A moment bootstrap for the Hubbard model with correlated hopping on the dice lattice at n = 1/3

Spin-½ electrons move on an infinite two-dimensional lattice with sites A, B and C in each cell. Each cell's bonds, with the far end's cell offset in brackets, are A–B, B–A(1,0), C–A(1,0), B–A(0,1), C–A(0,1), C–A(1,1). Coordination numbers are 6 for A, and 3 for B and C.

  H = Σ_bonds [−t T_ij + κ(X_ij + X_ji)] + Σ_sites U d_i,

with T_ij = Σ_σ (c†_iσ c_jσ + h.c.), n_i = n_i↑ + n_i↓, d_i = n_i↑ n_i↓ and X_ij = Σ_σ (c†_iσ c_jσ + h.c.) n_i,−σ. Here t = 1, κ = −0.5 and U = 2. There are n = 1/3 electrons per site, or 1 per cell, and e is the ground-state energy per site. Which families of operators raise the lower bound on e most?

Bounds on e are rounded outwards (lower ones down, upper ones up). Gaps and percentages come from the rounded bounds.

For any operators O_a, the matrix ⟨O_a† O_b⟩ is positive semidefinite. The expectation values (moments) of a ground state averaged over the symmetries of H obey this. So the least energy of all symmetric moments that do, and that have the given density, is a lower bound, which a sum of squares certifies. Sites are named by position, so B10 is site B of cell (1,0). The equations of motion
  [c↑(A11), H] = −[c↑(C00) + c↑(B01) + c↑(C01) + c↑(B10) + c↑(C10) + c↑(B11)] − 0.5 n↓(C00) c↑(C00) − 0.5 n↓(B01) c↑(B01) − 0.5 n↓(C01) c↑(C01) − 0.5 n↓(B10) c↑(B10) − 0.5 n↓(C10) c↑(C10) + 2 n↓(A11) c↑(A11) − 0.5 n↓(B11) c↑(B11) − 0.5 [c†↓(C00) + c†↓(B01) + c†↓(C01) + c†↓(B10) + c†↓(C10) + c†↓(B11)] c↓(A11) c↑(A11) − 0.25 n(A11) [c↑(C00) + c↑(B01) + c↑(C01) + c↑(B10) + c↑(C10) + c↑(B11)] + 0.5(S(A11)·σ [c(C00) + c(B01) + c(C01) + c(B10) + c(C10) + c(B11)])↑,
  [c↑(B00), H] = −[c↑(A00) + c↑(A01) + c↑(A10)] − 0.5 n↓(A00) c↑(A00) + 2 n↓(B00) c↑(B00) − 0.5 n↓(A01) c↑(A01) − 0.5 n↓(A10) c↑(A10) − 0.5 [c†↓(A00) + c†↓(A01) + c†↓(A10)] c↓(B00) c↑(B00) − 0.25 n(B00) [c↑(A00) + c↑(A01) + c↑(A10)] + 0.5(S(B00)·σ [c(A00) + c(A01) + c(A10)])↑
suggest which O to try, with S_i the spin at i and σ the Pauli matrices.

Positive density matrices on single bonds, kept throughout, give e ≥ −1.9612. At that optimum the amplitudes g = ⟨c†_i↑ c_j↑⟩ around site A have Σg² = 6 × 0.176² ≈ 0.186, above Pauli's limit ⟨n↑⟩(1 − ⟨n↑⟩) = 0.243 × 0.757 ≈ 0.184. Operators are taken from windows: those of radius 0 to 2, counted in bonds, around the sites A00 B00 hold 2, 9 and 20 sites. Taking as O every c_i and c†_i in the largest window gives −1.6080. That optimum has Σg² = 6 × 0.138² ≈ 0.114. The site is empty, spin up, spin down or doubly occupied with probabilities 0.634, 0.126, 0.126 and 0.114, for which Cauchy–Schwarz allows 0.126(√0.634 + √0.114)² ≈ 0.162. Adding b_iσ = (2n_i,−σ − 1)c_iσ gives −1.3311. With windows of radius 0, 1 and 2 this bound is −1.9612, −1.4276 and −1.3311.

Upper bounds come from trial states. Uncorrelated sites, filled at random so as to minimize just the on-site terms, have energy 0. A Hartree–Fock state with no appreciable local spins and about equal densities on equivalent sites gives e ≤ −1.1611. Separate strips holding 5/6 of the bonds, in matrix-product states of bond dimension 50, give e ≤ −1.0422. A gap is the distance from a lower bound to −1.1611, relative to the energy 1.1611 gained over the uncorrelated sites.

Each round now tries every remaining family and keeps the best. One-site operators fill the window of radius 2, and the others that of radius 1, which has 10 bonds. Here a pair i, j is a bond; a triple i, j, k is any three connected sites; l is two bonds from i; ñ_i = n_i − 1. Adjoints and all spin components are included. The 4-site ρ is the density matrix of the sites B00 C00 A01 A10. A ground state also has ⟨[H, O]⟩ = 0, which is tried for number-conserving O of low degree whose equation needs no new moments. Each entry is the rise of the rounded lower bound, in percent of the distance 0.1700 from −1.3311 to the upper bound, and 0 stands for anything under 0.05.
family | new moments at first | round 1 | round 2 | round 3 | round 4 | round 5
{n_i, n_i², S_i, c†_i c_j} | 158 | 2.2 | 0 | 0.3 | 0.1 | 0.1
{c_i c_i, c_i c_j} | 54 | 0 | 0 | 0 | 0.1 | 0.1
ñ_i c_j | 114 | 29.2 | 6.2 | kept | kept | kept
S_i c_j | 134 | 31.5 | kept | kept | kept | kept
c†_i c_j c_j | 114 | 4.9 | 3.5 | 3.1 | kept | kept
S_i S_j | 25 | 0 | 0 | 0 | 0 | 0
ñ_i ñ_j | 14 | 0 | 0 | 0 | 0 | 0
S_i b_j | 134 | 12.1 | 2.9 | 0.8 | 0.2 | 0.2
c_i c_j c_k | 340 | 0 | 0 | 0 | 0 | 0
S_i c_l | 307 | 3.9 | 3.0 | 1.3 | 0.9 | kept
S_i S_l | 70 | 0 | 0 | 0 | 0 | 0
4-site ρ | 288 | 6.1 | 1.6 | 0.8 | 0.4 | 0.4
⟨[H, O]⟩ = 0 | 0 | no equations | no equations | 0 | 0.1 | 0.1
Most of what ñ_i c_j offered in round 1 is also supplied by S_i c_j. Most of what S_i b_j offered in round 1 is also supplied by S_i c_j.

In the ladder each row adds to those above it. The last columns are some uncertified means at one optimum. Sums and limits use their unrounded values.
added | moments | largest matrix | seconds for this solve alone | lower bound | gap | d_i on A | T_ij | X_ij with i on A | X_ij with i on B and C | S_i·S_j | Σg² | its Cauchy–Schwarz limit
bonds only | 14 | 4 | <0.1 | −1.9612 | 69% | 0.154 | 0.705 | 0.470 | 0.235 | −0.135 | 0.186 | 0.131
c_i | 29 | 20 | <0.1 | −1.6080 | 38% | 0.114 | 0.551 | 0.429 | 0.181 | −0.151 | 0.114 | 0.162
b_i | 65 | 40 | <0.1 | −1.3311 | 15% | 0.084 | 0.519 | 0.233 | 0.149 | −0.116 | 0.101 | 0.185
S_i c_j | 199 | 60 | 0.2 | −1.2776 | 10% | 0.084 | 0.538 | 0.188 | 0.099 | −0.035 | 0.108 | 0.186
ñ_i c_j | 353 | 80 | 0.5 | −1.2670 | 9.1% | 0.078 | 0.543 | 0.170 | 0.089 | −0.035 | 0.111 | 0.189
c†_i c_j c_j | 545 | 100 | 1 | −1.2618 | 8.7% | 0.076 | 0.544 | 0.164 | 0.087 | −0.035 | 0.111 | 0.189
S_i c_l | 1102 | 136 | 4 | −1.2602 | 8.5% | 0.076 | 0.544 | 0.163 | 0.085 | −0.033 | 0.111 | 0.190
4-site ρ | 1318 | 136 | 5 | −1.2596 | 8.5% | 0.075 | 0.545 | 0.162 | 0.084 | −0.033 | 0.111 | 0.190
all the others at once | 2373 | 156 | 12 | −1.2591 | 8.4% | 0.075 | 0.545 | 0.162 | 0.083 | −0.032 | 0.111 | 0.190
A spin with six neighbours has Σ_j S_i·S_j ≥ −2. In the row 'b_i', site A holds a spin with probability 0.333, which allows −0.666, yet the sum is −0.694. The later rows respect this to 0.01 at that site.

From the bound −1.2596 after round 5, leaving out c_i costs 0.1111; S_i c_j costs 0.0105; b_i costs 0.0065; ñ_i c_j costs 0.0061; c†_i c_j c_j costs 0.0045; S_i c_l costs 0.0016; 4-site ρ costs 0.0006.

The gap 0.0980 of the best bound splits among the terms of H by the difference of their uncertified means:
term | coefficient per site | mean in the bound | in the best trial state | part of the gap
d_i on A | 2/3 | 0.0752 | 0.0647 | −0.007
d_i on B and C | 4/3 | 0.0197 | 0.0151 | −0.006
T_ij | −2 | 0.5452 | 0.5151 | 0.060
X_ij with i on A | −1 | 0.1617 | 0.1310 | 0.031
X_ij with i on B and C | −1 | 0.0834 | 0.0633 | 0.020

Result: −1.2591 ≤ e ≤ −1.1611, a gap of 8.4%.